Where are the electrons of Am¹⁰⁺?

The americium ion Am¹⁰⁺ has 85 electrons and a fixed nucleus, with H = Σᵢ(−½∇ᵢ² − 95/rᵢ) + W (continuum, nonrelativistic, atomic units), where W sums 1/rᵢⱼ over 3570 pairs. Let n count the electrons within R of the nucleus. Bound ⟨n⟩ in an exact ground state, of energy E, for R = 0.021, 0.072, 0.19, 0.52 and 1.6 bohr.

Bounds are rounded outwards (lower ones down, upper ones up). The gap and percentages come from the printed numbers.

The Hartree–Fock determinant [Xe] 4f¹⁴ 5d¹⁰ 5f⁵ 6s² ⁶H° gives E ≤ −27671. So for any number t, a lower bound L on H + tn gives, in the ground state, t⟨n⟩ ≥ L − E ≥ L + 27671. Smearing the 85 electrons to Gaussians of width s lowers their repulsion, and their difference from a screening charge (charges q shaped like exp(−r²/a²)) has a positive Coulomb energy. Dropping that square gives Onsager's inequality W ≥ Σᵢu(rᵢ) − D, with u(r) = maxₛ[Σq erf(r/√(a² + s²))/r − 1/(√(2π)s)] and D = ΣΣqq′/√(π(a² + a′²)). That leaves independent electrons, whose lowest levels we add up. At t = 0, (q, a) = (3.4, 0.021), (13.9, 0.077), (35, 0.23), (32.3, 0.67) gives D ≤ 10216.34 (the unrounded sum of self-energies near 220, 1001, 2125, 621 and cross terms near 668, 581, 185, 2263, 751, 1801). At a few radii, with one term for each Gaussian and the smeared electron's self-energy last, adding the terms as rounded:

r | best s | u(r) | screened charge 95 − ru
0.01 | 0.011 | 153 + 201 + 171 + 54 − 36 = 543 | 89.6
0.03 | 0.017 | 100 + 190 + 170 + 54 − 23 = 491 | 80.3
0.1 | 0.035 | 34.0 + 125.9 + 159.9 + 53.9 − 11.4 = 362.3 | 58.8
0.3 | 0.083 | 11.3 + 46.3 + 107.0 + 50.6 − 4.8 = 210.4 | 31.9
1 | 0.30 | 3.40 + 13.90 + 34.99 + 30.55 − 1.33 = 81.51 | 13.5
3 | 1.2 | 1.13 + 4.63 + 11.66 + 10.74 − 0.33 = 27.83 | 11.5

Lower bounds on the filled levels of −½∇² − 95/r + u are 1s² −3985.00, 2s² −706.18, 2p⁶ −686.35, 3s² −185.97, 3p⁶ −175.68, 3d¹⁰ −155.92, 4s² −52.91, 4p⁶ −48.00, 4d¹⁰ −38.66, 4f¹⁴ −25.59, 5s² −16.20, 5p⁶ −14.19, 5d¹⁰ −10.58, 6s² −6.57, 5f⁵ −6.22, so E ≥ −17891.94 − 10216.34 ≥ −28109. That gap, 438 or 1.6% of the upper bound's size, gets divided by t, so t can't be small, while a large t distorts the atom.

The term tn is a barrier of radius R for t > 0, which bounds the count from below, and a well for t < 0, which bounds it from above. The screening is refitted each time. The table has the best t tried from a round series, and, if that gives information, a smaller and a larger one.

R | t | L | count
0.021 | 1000 | −26211 | ≥ 1.4
0.021 | 2000 | −24526 | ≥ 1.5
0.021 | 5000 | −21117 | ≥ 1.3
0.021 | −1000 | −30235 | ≤ 2.6
0.021 | −2000 | −32638 | ≤ 2.5
0.021 | −5000 | −42474 | ≤ 3.0
0.072 | 200 | −26184 | ≥ 7.4
0.072 | 500 | −23700 | ≥ 7.9
0.072 | 1000 | −20933 | ≥ 6.7
0.072 | −150 | −29699 | ≤ 13.6
0.072 | −300 | −31437 | ≤ 12.6
0.072 | −700 | −36919 | ≤ 13.3
0.19 | 70 | −26192 | ≥ 21.1
0.19 | 150 | −24240 | ≥ 22.8
0.19 | 300 | −21634 | ≥ 20.1
0.19 | −50 | −29606 | ≤ 38.7
0.19 | −100 | −31247 | ≤ 35.8
0.19 | −200 | −34989 | ≤ 36.6
0.52 | 20 | −26928 | ≥ 37.1
0.52 | 50 | −25367 | ≥ 46.0
0.52 | 100 | −23440 | ≥ 42.3
0.52 | −20 | −29353 | ≤ 84.1
0.52 | −50 | −31415 | ≤ 74.9
0.52 | −100 | −35385 | ≤ 77.2
1.6 | 20 | −26596 | ≥ 53.7
1.6 | 50 | −24765 | ≥ 58.1
1.6 | 100 | −22356 | ≥ 53.1
1.6 | −700 | −87603 | ≤ 85.7 (no information)

For the barrier of height 2000 and radius 0.021, (q, a) = (3, 0.024), (13.9, 0.078), (34.8, 0.23), (33, 0.66) gives D ≤ 10032.03 and, per electron, the lower bounds 1s² −2641.59, 2p⁶ −630.01, 2s² −593.78, 3p⁶ −161.76, 3s² −161.71, 3d¹⁰ −158.40, 4s² −46.23, 4p⁶ −44.04, 4d¹⁰ −39.06, 4f¹⁴ −25.97, 5s² −14.21, 5p⁶ −12.98, 5d¹⁰ −10.49, 5f⁷ −6.12, so H + tn ≥ −14493.70 − 10032.03 ≥ −24526. Hence ⟨n⟩ ≥ (−24526 + 27671)/2000 ≥ 1.5.

For the well of depth 2000 and radius 0.021, (q, a) = (4.4, 0.02), (14.3, 0.079), (36, 0.24), (29.7, 0.71) gives D ≤ 10469.37 and, per electron, the lower bounds 1s² −5553.96, 2p⁶ −810.50, 2s² −777.19, 3p⁶ −204.16, 3s² −201.03, 3d¹⁰ −153.06, 4s² −57.35, 4p⁶ −55.96, 4d¹⁰ −38.43, 4f¹⁴ −25.48, 5s² −17.91, 5p⁶ −16.79, 5d¹⁰ −10.99, 6s² −7.13, 6p⁵ −6.61, so H + tn ≥ −22168.17 − 10469.37 ≥ −32638. Hence ⟨n⟩ ≤ (−32638 + 27671)/(−2000) ≤ 2.5.

Taking the best rows, and that the count lies between 0 and 85:

R | subshells with ⟨r⟩ < R | determinant's count | certified count | enclosed charge 95 − ⟨n⟩
0.021 | 1s | 2.0 | 1.5 to 2.5 | 92.5 to 93.5
0.072 | 1s 2s 2p | 10.1 | 7.9 to 12.6 | 82.4 to 87.1
0.19 | 1s 2s 2p 3s 3p 3d | 28.4 | 22.8 to 35.8 | 59.2 to 72.2
0.52 | 1s 2s 2p 3s 3p 3d 4s 4p 4d 4f | 60.0 | 46.0 to 74.9 | 20.1 to 49.0
1.6 | 1s 2s 2p 3s 3p 3d 4s 4p 4d 4f 5s 5p 5d 5f 6s | 83.8 | 58.1 to 85.0 | 10.0 to 36.9

The intervals span 50%, 47%, 46%, 48% and 32% of the determinant's counts. On average at most 26.9 electrons lie beyond 1.6 bohr.